Anisotropic chiral Rabi model with a Kerr term: which of two sectors lies lower

A doublet (σz = ±1, σ₊ = σ₋† = |↑⟩⟨↓|) couples to untruncated oscillators a and b. In units of a's quantum,
H = a†a + b†b + 0.5σz + 0.1a†²a² + (aσ₊ + a†σ₋) + 1.5(b†σ₊ + bσ₋).
E₁ is the lowest energy among the states that H connects to |0,0,↓⟩ (no quanta in a, none in b), and E₂ the same for |0,0,↑⟩. Enclose E₂ − E₁.

Bounds, which may include a small safety margin, are rounded outwards (lower ones down, upper ones up), and pivots are rounded down. Gaps come from the printed numbers.

First sector. aσ₊ annihilates |0,0,↓⟩, and b†σ₊ and a†σ₋ alternately generate |0,0,↓⟩, |0,1,↑⟩, |1,1,↓⟩, |1,2,↑⟩, |2,2,↓⟩, …. In this chain d(n) = ⟨n|H|n⟩ and β(n) = ⟨n−1|H|n⟩², counting sites from 0.
|j,j,↓⟩: d(2j) = j + j − 0.5 + 0.1j(j−1) = 0.1j² + 1.9j − 0.5, β(2j) = j.
|j,j+1,↑⟩: d(2j+1) = j + (j+1) + 0.5 + 0.1j(j−1) = 0.1j² + 1.9j + 1.5, β(2j+1) = 2.25(j+1).
Thus d = −0.5, 1.5, 1.5, 3.5, 3.7, 5.7, 6.1, 8.1, … and β = 0, 2.25, 1, 4.5, 2, 6.75, 3, 9, ….

Second sector. bσ₋ annihilates |0,0,↑⟩, and a†σ₋ and b†σ₊ alternately generate |0,0,↑⟩, |1,0,↓⟩, |1,1,↑⟩, |2,1,↓⟩, |2,2,↑⟩, ….
|j,j,↑⟩: d(2j) = j + j + 0.5 + 0.1j(j−1) = 0.1j² + 1.9j + 0.5, β(2j) = 2.25j.
|j+1,j,↓⟩: d(2j+1) = (j+1) + j − 0.5 + 0.1j(j+1) = 0.1j² + 2.1j + 0.5, β(2j+1) = j+1.
Thus d = 0.5, 0.5, 2.5, 2.7, 4.7, 5.1, 7.1, 7.7, … and β = 0, 1, 2.25, 2, 4.5, 3, 6.75, 4, ….

In the first sector, ψ = (50, −31, 15, −7) has Σψ² = 3735 and Σdψ² = −1250 + 1441.5 + 337.5 + 171.5 = 700.5, and the links subtract 2(1550√2.25 + 465√1 + 105√4.5) ≥ 6025.4, so ⟨H⟩ ≤ (700.5 − 6025.4)/3735 ≤ −1.425. For any weight q > 0, a link can lower the energy by at most qψ(n)² + (β/q)ψ(n−1)², by a completed square. So H ≥ diag R, with R(n) = d(n) − q(n) − β(n+1)/q(n+1) and q(0) = 0. In the second sector, q(2j) = 2j and q(2j+1) = 1.6(j+1) give
R(2j) = 0.1j² + 1.9j + 0.5 − 2j − 0.625 = 0.1j² − 0.1j − 0.125,
R(2j+1) = 0.1j² + 2.1j + 0.5 − 1.6(j+1) − 1.125 = 0.1j² + 0.5j − 2.225.
Beyond site 4, R(n) ≥ R(5) = −0.825 ≥ x = −0.987, so there the pivots of H − x, eliminated inwards by p(n) = d(n) − x − β(n+1)/p(n+1), are at least q(n). From q(5) = 4.8, rounding down:
p(4): 5.687 − 3/4.8 → 5.062
p(3): 3.687 − 4.5/5.062 → 2.798
p(2): 3.487 − 2/2.798 → 2.772
p(1): 1.487 − 2.25/2.772 → 0.675
p(0): 1.487 − 1/0.675 → 0.005
All are positive, so E₂ ≥ −0.987 > −1.425 ≥ E₁.

Conversely, for E₂, ψ = (13, −20, 11, −5, 2) has Σψ² = 719 and Σdψ² = 84.5 + 200 + 302.5 + 67.5 + 18.8 = 673.3, and the links subtract 2(260√1 + 220√2.25 + 55√2 + 10√4.5) ≥ 1377.98, so ⟨H⟩ ≤ (673.3 − 1377.98)/719 ≤ −0.98. For E₁, q(2j) = 1.6j and q(2j+1) = 2(j+1) give
R(2j) = 0.1j² + 1.9j − 0.5 − 1.6j − 1.125 = 0.1j² + 0.3j − 1.625,
R(2j+1) = 0.1j² + 1.9j + 1.5 − 2(j+1) − 0.625 = 0.1j² − 0.1j − 1.125.
Beyond site 3, R(n) ≥ R(5) = −0.925 ≥ x = −1.436, and from q(4) = 3.2:
p(3): 4.936 − 2/3.2 → 4.311
p(2): 2.936 − 4.5/4.311 → 1.892
p(1): 2.936 − 1/1.892 → 2.407
p(0): 0.936 − 2.25/2.407 → 0.001
Hence 0.438 ≤ E₂ − E₁ ≤ −0.98 + 1.436 = 0.456.

With more digits, and the two gaps' sum relative to the splitting of about 0.448:
last site kept | E₁ | E₂ | both gaps/splitting | decided | time
1 | [−1.47, −1.30] | [−1.63, −0.49] | 2.9 | no | 6 ms
2 | [−1.442, −1.386] | [−1.63, −0.88] | 1.8 | no | 7 ms
4 | [−1.4330, −1.4313] | [−0.9855, −0.9815] | 0.013 | yes | 8 ms
5 | [−1.43282, −1.43264] | [−0.98529, −0.98451] | 0.0021 | yes | 7 ms
7 | [−1.4327632, −1.4327619] | [−0.9850959, −0.9850895] | 1.7e-5 | yes | 9 ms
So 0.4476660 ≤ E₂ − E₁ ≤ 0.4476737 from the last row, against 1 without the coupling. The last row's upper states have ⟨a†a⟩ ≈ 0.0890, ⟨b†b⟩ ≈ 0.360 and ⟨σz⟩ ≈ −0.459, against ⟨a†a⟩ ≈ 0.802, ⟨b†b⟩ ≈ 0.216 and ⟨σz⟩ ≈ −0.173 (uncertified).

With the couplings scaled by λ:
λ | E₂ − E₁
0.25 | [0.785, 0.786]
0.5 | [0.634, 0.635]
0.75 | [0.527, 0.528]
1 | [0.447, 0.448]
1.25 | [0.388, 0.389]
1.5 | [0.350, 0.351]
2 | [0.333, 0.334]